A Delsarte–Yudin test of 5 mutually unbiased bases in dimension 5 as a ground state of 1/r on ℂP⁴

N = 25 pure states of a system with 5 levels act as classical particles. Unit vectors x and y have the distance r = √(1 − |⟨x,y⟩|²). The energy E sums 1/r over all 300 pairs, and E₀ is its minimum. The candidate is 5 of the 6 mutually unbiased bases that are known to exist here.

Bounds are rounded outwards (lower ones down, upper ones up). Unlike other decimals, differences from a bound (also as percentages) use its printed value.

A vector is orthogonal to the 4 others of its basis, and has squared overlap 1/5 with the 20 in other bases.

With t = |⟨x,y⟩|², a pair has f(t) = 1/(1 − t)^(1/2). The zonal polynomials of ℂP⁴ are P₁ = (5t − 1)/4, P₂ = (21t² − 12t + 1)/10, P₃ = (84t³ − 84t² + 21t − 1)/20, … Decimals are calculated from unrounded values, and then rounded.
t | partners n | f | P₁ | P₂ | P₃
0 | 4 | 1 | −1/4 | 1/10 | −1/20
1/5 | 20 | 1.118034 | 0 | −7/125 | 16/625
So E/N = ½ Σ n f = 13.18034. The candidate's structure factors S_k = 1 + Σ n P_k are S₁ = 0, S₂ = 7/25, S₃ = 164/125, so it's a 1-design. Any configuration's S_k are sums of squares, and for h = Σ c_k P_k,
2E/N = 25c₀ − h(1) + Σ n (f − h) + Σ_(k≥1) c_k S_k.
A bound needs h ≤ f and c₁, c₂, … ≥ 0.

Interpolating f at its own 0, 1/5, 1/5 gives Newton coefficients 1, 0.5901699, 0.5430065, and h = 1.132514 + 0.6334865 P₁ + 0.2585745 P₂. It proves E₀/N ≥ 13.1441, and misses the candidate by (c₂S₂)/2 ≈ 0.0362.

With S₁ = 0 the 24 partners have the mean t = 1/6, so Jensen's inequality suggests a tangent there. At t = 1/6, f = 1.095445 and f′ = 0.6572671, so the tangent is h = 1.117354 + 0.5258137 P₁. The slack f − h = (t − 1/6)² f⁽²⁾(ξ)/2 is nonnegative, like every derivative of f. Hence E₀/N ≥ (25c₀ − h(1))/2 ≈ (25 × 1.117354 − 1.643168)/2, and
13.1453 ≤ E₀/N ≤ 13.1804.

These bounds differ by 0.0351, which is 6.6% of the 0.534 saved over random positions. Of the slack, 80.6% comes from t = 0 and 19.4% from t = 1/5. The candidate is not a ground state: numerical descent reaches a verified E/N ≤ 13.1454, which is below the candidate's E/N by 0.0349, or 99% of the gap. So 13.1453 ≤ E₀/N ≤ 13.1454.